Spin conditions in density-matrix bounds: HNC⁻, (5e, 5o)

The model geometry is Cs, with these bond lengths in Å: C–N 1.23; N–H 1.16. Angle: H–N–C 118°. H is the Coulomb Hamiltonian of 5 electrons in the 5 natural orbitals of a ²A′ CASSCF/def2-TZVP solution, with 5 inner orbitals (5 a′) kept full. This finite model is defined by its integrals in double precision, and its lower bounds say nothing about the continuum.

Orbitals (Cs labels; main atomic weights):
1 (a′): σ(N–H); N 2p 58%, H 1s 24%
2 (a″): π(C–N); N 2p 64%, C 2p 35%
3 (a′): mixed; C 2p 54%, H 1s 28%
4 (a″): π*(C–N); C 2p 60%, N 2p 35%
5 (a′): σ*(N–H); N 2p 40%, H 1s 29%

The determinant Φ with occupations |22100⟩ and unpaired spins up lies at −92.8028 hartree. E is H's lowest doublet eigenvalue, in millihartree (mEh) from there, and −E will be called the correlation energy. How much does each way of imposing the spin tighten the lower bound, and can the bounds order the doublet and the quartet of this H?

Energy bounds are rounded outwards (lower ones down, upper ones up). The gaps and percentages that follow come from the printed numbers.

⟨H⟩ is linear in the one- and two-electron density matrices (the moments), so its minimum under conditions that every state obeys is a lower bound, here certified in interval arithmetic. The minimizing moments are called the optimum. With annihilators a, occupations n = a†a and their total N, ⟨B†B⟩ ≥ 0 for any linear combination B of monomials aa (D), a†a† (Q) or a†a (G). For aaa (T1) or a†aa (T2), the three-electron terms cancel in ⟨B†B + BB†⟩ ≥ 0. T2′ is ⟨B†B + CC†⟩ ≥ 0, where C is of type a†aa and B adds single annihilators to it.

Full CI (39 ²A′ functions) gives a state Ψ with the leading weights |22100⟩ 0.939, |20120⟩ 0.019, |12101⟩ 0.017, |11111⟩ 0.0099, |02102⟩ 0.0084, |21011⟩ 0.0024 and occupations 1.952, 1.945, 0.999, 0.055, 0.049. Ψ proves E ≤ −67.584 and is numerically exact, so a lower bound's gap to that is its own slack. The lowest quartet (⁴A′, led by |21110⟩ 0.951, |11111⟩ 0.018) is at most 230.062 and the lowest sextet (⁶A′, led by |11111⟩ 1.00) is at most 628.3.

With only ⟨X(N − 5)⟩ = 0, for X = 1 or a†a, every spin is admitted. ⟨X(S_z − 1/2)⟩ = 0 admits every S ≥ 1/2. ⟨S²⟩ = 3/4 can also be put on spin-averaged moments. One can also fix ⟨S²⟩ together with any S_z of the doublet. In the top component, S_z = 1/2, which is Ψ's and has 3 ↑ and 2 ↓ electrons, ⟨S₋S₊⟩ = 3/4 − 1/2×3/2 = 0, so ⟨XS₊⟩ = 0 as well.

Lower bounds on E, with gaps over the correlation energy:
imposed | moments | DQG | DQG+T1 | DQG+T1+T2′ | seconds | ⟨S²⟩ at DQG
no spin | 106 | −80.72 (19%) | −70.19 (3.9%) | −68.214 (0.93%) | 0.03/0.04/0.1 | 0.66
S², averaged | 106 | −79.90 (18%) | −69.97 (3.5%) | −68.208 (0.92%) | 0.03/0.04/0.1 | 0.75
S_z = 1/2 alone | 249 | −71.02 (5.1%) | −68.643 (1.6%) | −67.841 (0.38%) | 0.06/0.1/0.5 | 0.75
S², S_z = 1/2, S₊ | 249 | −70.76 (4.7%) | −68.624 (1.5%) | −67.808 (0.33%) | 0.06/0.1/0.5 | 0.75

The top component closes 74% of the averaged DQG gap.

With S_z = 1/2 alone, the DQG optimum breaks ⟨XS₊⟩ = 0 for X = a†₃↓a₃↑.
term of XS₊ | Ψ | that optimum
a†₁↑a†₃↓a₃↑a₁↓ | −0.006 | −0.007
a†₂↑a†₃↓a₃↑a₂↓ | 0.000 | −0.001
n₃↓ − n₃↑n₃↓ | 0.012 | 0.017
a†₃↓a†₄↑a₄↓a₃↑ | 0.000 | 0.002
a†₃↓a†₅↑a₅↓a₃↑ | −0.006 | −0.006
sum | 0.000 | 0.005

Even in the top component, the DQG optimum violates T1, for example on orbitals 2 [π(C–N)], 3 [mixed], 4 [π*(C–N)] and 5 [σ*(N–H)]. Take B₁ = a₅↑a₃↑a₂↓ and B₂ = a₄↑a₃↓a₃↑ (braces are anticommutators).
rounded mean of | Ψ | DQG
{B₁†, B₁} = n₂↓n₃↑n₅↑ + (1−n₂↓)(1−n₃↑)(1−n₅↑) = 1 − n₂↓ − n₃↑ − n₅↑ + n₂↓n₃↑ + n₂↓n₅↑ + n₃↑n₅↑ | 0.0138 | 0.0120
{B₂†, B₂} = n₃↑n₃↓n₄↑ + (1−n₃↑)(1−n₃↓)(1−n₄↑) | 0.0029 | −0.0003
{B₁†, B₂} = −[n₃↑ + (1−n₃↑)]a†₂↓a†₅↑a₄↑a₃↓ = −a†₂↓a†₅↑a₄↑a₃↓ | −0.0002 | −0.0044
The last column's −0.0003 for B₂ is already impossible, and the cross term makes it worse. For B = B₁ + 2B₂, ⟨B†B + BB†⟩ = 0.0120 − 4×0.0003 − 4×0.0044 = −0.0068, against 0.0246 in Ψ. Alone, this 2×2 block gains next to nothing.

There too, the DQG optimum violates T2, for example on orbitals 2 [π(C–N)], 4 [π*(C–N)] and 5 [σ*(N–H)]. Take B₁ = a†₅↓a₄↑a₂↓ and B₂ = a†₅↑a₄↑a₂↑.
rounded mean of | Ψ | DQG
{B₁†, B₁} = n₂↓n₄↑(1−n₅↓) + (1−n₂↓)(1−n₄↑)n₅↓ = n₅↓ + n₂↓n₄↑ − n₂↓n₅↓ − n₄↑n₅↓ | 0.0052 | 0.0048
{B₂†, B₂} = n₂↑n₄↑(1−n₅↑) + (1−n₂↑)(1−n₄↑)n₅↑ | 0.0014 | 0.0001
{B₁†, B₂} = −[n₄↑ + (1−n₄↑)]a†₂↓a†₅↑a₅↓a₂↑ = −a†₂↓a†₅↑a₅↓a₂↑ | −0.0016 | −0.0035
In the last column the cross term's size exceeds the Cauchy–Schwarz limit √(0.0048×0.0001) = 0.0007. For B = B₁ + B₂, ⟨B†B + BB†⟩ = 0.0048 + 0.0001 − 2×0.0035 = −0.0021, against 0.0034 in Ψ. Alone, this 2×2 block gives E ≥ −70.71, closing 1.6% of the gap.

With averaged moments, the DQG optimum violates T1, for example on orbitals 1 [σ(N–H)], 3 [mixed] and 5 [σ*(N–H)]. For B = a₅↑a₃↑a₁↑, {B†, B} = n₁↑n₃↑n₅↑ + (1−n₁↑)(1−n₃↑)(1−n₅↑) = 1 − n₁↑ − n₃↑ − n₅↑ + n₁↑n₃↑ + n₁↑n₅↑ + n₃↑n₅↑ has the mean 0.001 in the averaged Ψ, but −0.008 in that optimum.

The quartet is bounded with averaged moments and ⟨S²⟩ = 15/4. With the top component's bounds and the two trial energies, that encloses its height above the doublet.
conditions | quartet ≥ | at least | at most
DQG | 180.8 | 180.8 − (−67.584) = 248.384 | 230.062 − (−70.76) = 300.822
DQG+T1 | 190.1 | 190.1 − (−67.584) = 257.684 | 230.062 − (−68.624) = 298.686
DQG+T1+T2′ | 191.0 | 191.0 − (−67.584) = 258.584 | 230.062 − (−67.808) = 297.870
DQG proves that the doublet is the lower of the two in these orbitals, and the last rung pins the splitting to a width of 39.286, or 13% of the trial energies' difference.